Boundary terms in a cluster bound for the ionic Hubbard model on a chain with four-rings and four sites per cell at n = 1

Spin-½ electrons move on an infinite one-dimensional lattice with sites A, B, C and D in each cell. Each cell's bonds, with the far end's cell offset in brackets, are of four types:
  α: A–B
  β: B–D
  γ: C–D
  δ: A–B(1), B–A(1)
Coordination numbers are 3 for A, 4 for B, 1 for C, and 2 for D.

  H = −Σ_bonds t T_ij + Σ_sites [(U/2) q_i² + ε q_i],

with T_ij = Σ_σ (c†_iσ c_jσ + h.c.) and q_i = n_i − 1. Here t = 1 and U = 2; ε = 3 on A and D; ε = −3 on B and C. There is n = 1 electron per site, and e is the ground-state energy per site.

Take the cluster B0 C0 D0 A1 B1 B2, with sites numbered 1 to 6 in that order. Sites are named by position, so B1 is site B of cell 1. Which equalities between the means of equivalent operators raise its lower bound on e most, starting from equal weights?

Bounds are rounded outwards (lower ones down, upper ones up). Gaps and percentages come from the printed numbers.

Averaging a ground state over the lattice's symmetries keeps its energy and gives equivalent terms equal means. So if a cluster operator h has the same total coefficient, for each type of term, as one cell of H − μ Σ q_i, then 4e = ⟨h⟩, which is at least the lowest level λ of h over all sectors of particle number and Sᶻ. Each bound has its own best μ, and a cluster's means refer to a mixture of the lowest states of h with the right density. The cluster has the bonds α 45, β 13, γ 23, δ 14 46. Equal weights give
  h = −(T_13 + T_14 + T_23 + T_45 + T_46) + (q_2² + q_3² + q_4²) + (1/3)(q_1² + q_5² + q_6²) + 3(q_3 + q_4) − (q_1 + q_5 + q_6) − 3 q_2 − μ[(q_2 + q_3 + q_4) + (1/3)(q_1 + q_5 + q_6)],
and e ≥ −2.52605 at μ ≈ −2.07. The largest sector has 400 states. Some of the means that should agree are (uncertified)
  q_1² 0.865, q_5² 0.654, q_6² 0.654;
  q_1 0.857, q_5 0.635, q_6 0.635;
  T_14 0.679, T_46 0.724.

Upper bounds come from trial states. Uncorrelated sites, filled at random so as to minimize just the on-site terms, have energy −2. A Hartree–Fock state with no appreciable local spins and about equal densities on equivalent sites gives e ≤ −2.48361. Matrix-product states of bond dimension 16, 40 and 100 give e ≤ −2.47389, −2.48524 and −2.48578. A gap is the distance from a lower bound to −2.48578, relative to the energy −2 + 2.48578 = 0.48578 gained over the uncorrelated sites.

If operators F and G are equivalent in the lattice, a multiple of F − G may be added to h, and the best one forces ⟨F⟩ = ⟨G⟩. We write X_ij = Σ_σ (c†_iσ c_jσ + h.c.)(n_i,−σ − ½). For the five types of operator whose means disagree most, among simple ones on up to three orbitals, imposing just the most violated relation gives
  T_56 − T_15, with mean 0.567: e ≥ −2.52580;
  q_4² T_56 − q_4² T_15, with mean 0.463: e ≥ −2.52580;
  q_4 T_15 − q_4 T_56, with mean 0.454: e ≥ −2.52579;
  q_1² T_56 − q_6² T_15, with mean 0.443: e ≥ −2.52581;
  q_1 T_56 − q_6 T_15, with mean 0.437: e ≥ −2.52581.
Each step below makes such trials and keeps the best, reoptimizing all coefficients. Trials within 0.00001 of the best before rounding count as tied, and the most violated of them is kept. An arrow is a translation, and ~ another symmetry.
step | F | G | their sites | ⟨F⟩, ⟨G⟩ before | both after | lower bound | its rise as a share of the starting gap
1 | T_56 | T_15 | B1 B2 → B0 B1 | 0.435, −0.132 | 0.119 | −2.52580 | 0.6%
2 | q_1 q_4 | q_4 q_6 | B0 A1 ~ A1 B2 | −0.681, −0.736 | −0.652 | −2.52522 | 1.4%
3 | q_5 | q_6 | B1 → B2 | 0.923, 0.754 | 0.780 | −2.52496 | 0.6%
4 | T_46 | T_14 | A1 B2 ~ B0 A1 | 0.719, 0.683 | 0.701 | −2.52484 | 0.3%
5 | q_5 q_1² | q_5 q_6² | B1 B0 ~ B1 B2 | 0.618, 0.604 | 0.627 | −2.52484 | 0%
6 | q_5 q_6 | q_1 q_5 | B1 B2 → B0 B1 | 0.619, 0.613 | 0.615 | −2.52450 | 0.8%
7 | q_1² | q_5² | B0 → B1 | 0.799, 0.795 | 0.799 | −2.52440 | 0.2%
8 | q_6 T_45 | q_1 T_45 | B2 A1 B1 ~ B0 A1 B1 | 0.586, 0.575 | 0.581 | −2.52429 | 0.3%
9 | q_6 T_14 | q_1 T_46 | B2 B0 A1 ~ B0 A1 B2 | 0.568, 0.558 | 0.562 | −2.52421 | 0.2%
10 | q_1² T_45 | q_6² T_45 | B0 A1 B1 ~ B2 A1 B1 | 0.590, 0.586 | 0.590 | −2.52414 | 0.2%
11 | X_14 | X_64 | B0 A1 ~ B2 A1 | 0.285, 0.281 | 0.284 | −2.52412 | 0.05%
12 | X_51 | X_65 | B1 B0 → B2 B1 | 0.003, −0.002 | 0.001 | −2.52411 | 0.02%

At step 2 the largest mismatch, 0.190 between q_6 and q_5, would have gained 0.00012, against 0.00058 for the one kept. Steps 1, 2, 5, 6, 8, 9, 10, 11 and 12 bring in operators that h did not contain. Rounded to three decimals, the final certificate, at μ = −2.071, adds to h
  0.065(T_56 − T_15) + 0.342(q_1 q_4 − q_4 q_6) + 0.307(q_5 − q_6) + 0.066(T_46 − T_14) + 0.201(q_5 q_1² − q_5 q_6²) + 0.194(q_5 q_6 − q_1 q_5) + 0.316(q_1² − q_5²) + 0.228(q_6 T_45 − q_1 T_45) + 0.075(q_6 T_14 − q_1 T_46) + 0.16(q_1² T_45 − q_6² T_45) + 0.037(X_14 − X_64) + 0.02(X_51 − X_65).
With 0, 1, 2, … electrons the lowest levels are about −4.28, −6.41, −7.94, −9.18, −9.80, −10.059, −10.096, −10.097, −10.096, −5.60, −0.70, 5.65, 12.28. The proved minimum gives e ≥ −10.09685/4 ≥ −2.52422. A separate certificate, not shown, has less rounded coefficients, and its own minimum over all particle numbers gives −2.52411.

Optimizing the weights of H's terms imposes 5 relations and gives −2.52489. Whole families, with S_i the spin at i, P_ij = c†_i↑ c†_i↓ c_j↓ c_j↑ + h.c., Y_ij = Σ_σ (c†_iσ c_jσ + h.c.)(n_i,−σ − n_j,−σ)², S_ij = ½ c†_i σ c_j + h.c. (σ being the Pauli matrices) and R_kij = c†_k↑ c†_k↓ (c_i↓ c_j↑ + c_j↓ c_i↑) + h.c., add to that:
family | more relations | lower bound | share of that gap closed
+ X_ij | 6 | −2.52408 | 2.1%
+ T_ij | 1 | −2.52425 | 1.6%
+ q_k² T_ij | 5 | −2.52426 | 1.6%
+ q_k T_ij | 5 | −2.52427 | 1.6%
+ S_k·S_ij | 5 | −2.52439 | 1.3%
+ R_kij | 5 | −2.52441 | 1.2%
+ q_k S_i·S_j | 5 | −2.52443 | 1.2%
+ q_k² S_i·S_j | 5 | −2.52448 | 1.0%
+ P_ij | 2 | −2.52477 | 0.3%
+ S_i·S_j | 2 | −2.52478 | 0.3%
+ Y_ij | 2 | −2.52478 | 0.3%
+ q_i q_j² | 6 | −2.52480 | 0.2%
+ q_i² q_j² | 2 | −2.52486 | 0.1%
+ the families on up to two orbitals together | 23 | −2.52402 | 2.2%
+ the families on up to three orbitals together | 54 | −2.52396 | 2.4%
The first eight families' largest mismatches at the optimized weights are X_56 0.034 against X_15 −0.025; T_56 0.057 against T_15 −0.064; q_1² T_56 0.027 against q_6² T_15 −0.073; q_1 T_56 0.024 against q_6 T_15 −0.074; S_1·S_45 0.007 against S_6·S_45 −0.010; R_546 0.014 against R_514 −0.009; q_5 S_4·S_6 −0.036 against q_5 S_1·S_4 −0.040; q_5² S_4·S_6 −0.036 against q_5² S_1·S_4 −0.040.
The families q_i q_j and q_k q_i q_j, with three relations in all, gain next to nothing alone and have no row. The last row took 2 s from a warm start, and the twelve chosen relations reach 93% of its gain over their starting point.

The gap 0.03818 of the best bound splits among the terms of H by the difference of their uncertified means:
term | coefficient per site | mean in the bound | in the best trial state | part of the gap
q_i² on A | 0.25 | 0.80144 | 0.84707 | 0.011
q_i on A | 0.75 | −0.78431 | −0.83759 | −0.040
q_i² on B | 0.25 | 0.80268 | 0.79315 | −0.002
q_i on B | −0.75 | 0.78858 | 0.77425 | 0.011
q_i² on C | 0.25 | 0.84290 | 0.91288 | 0.017
q_i on C | −0.75 | 0.83741 | 0.91079 | −0.055
q_i² on D | 0.25 | 0.84972 | 0.85494 | 0.001
q_i on D | 0.75 | −0.84167 | −0.84744 | −0.004
T_ij on α bonds | −0.25 | 0.73430 | 0.56373 | 0.043
T_ij on β bonds | −0.25 | 0.71699 | 0.65492 | 0.016
T_ij on γ bonds | −0.25 | 0.78988 | 0.80870 | −0.005
T_ij on δ bonds | −0.5 | 0.69774 | 0.60681 | 0.045

Result: −2.52396 ≤ e ≤ −2.48578, a gap of 7.9%. The lower bound comes from adding the families on up to three orbitals together, by a separate certificate that is not shown.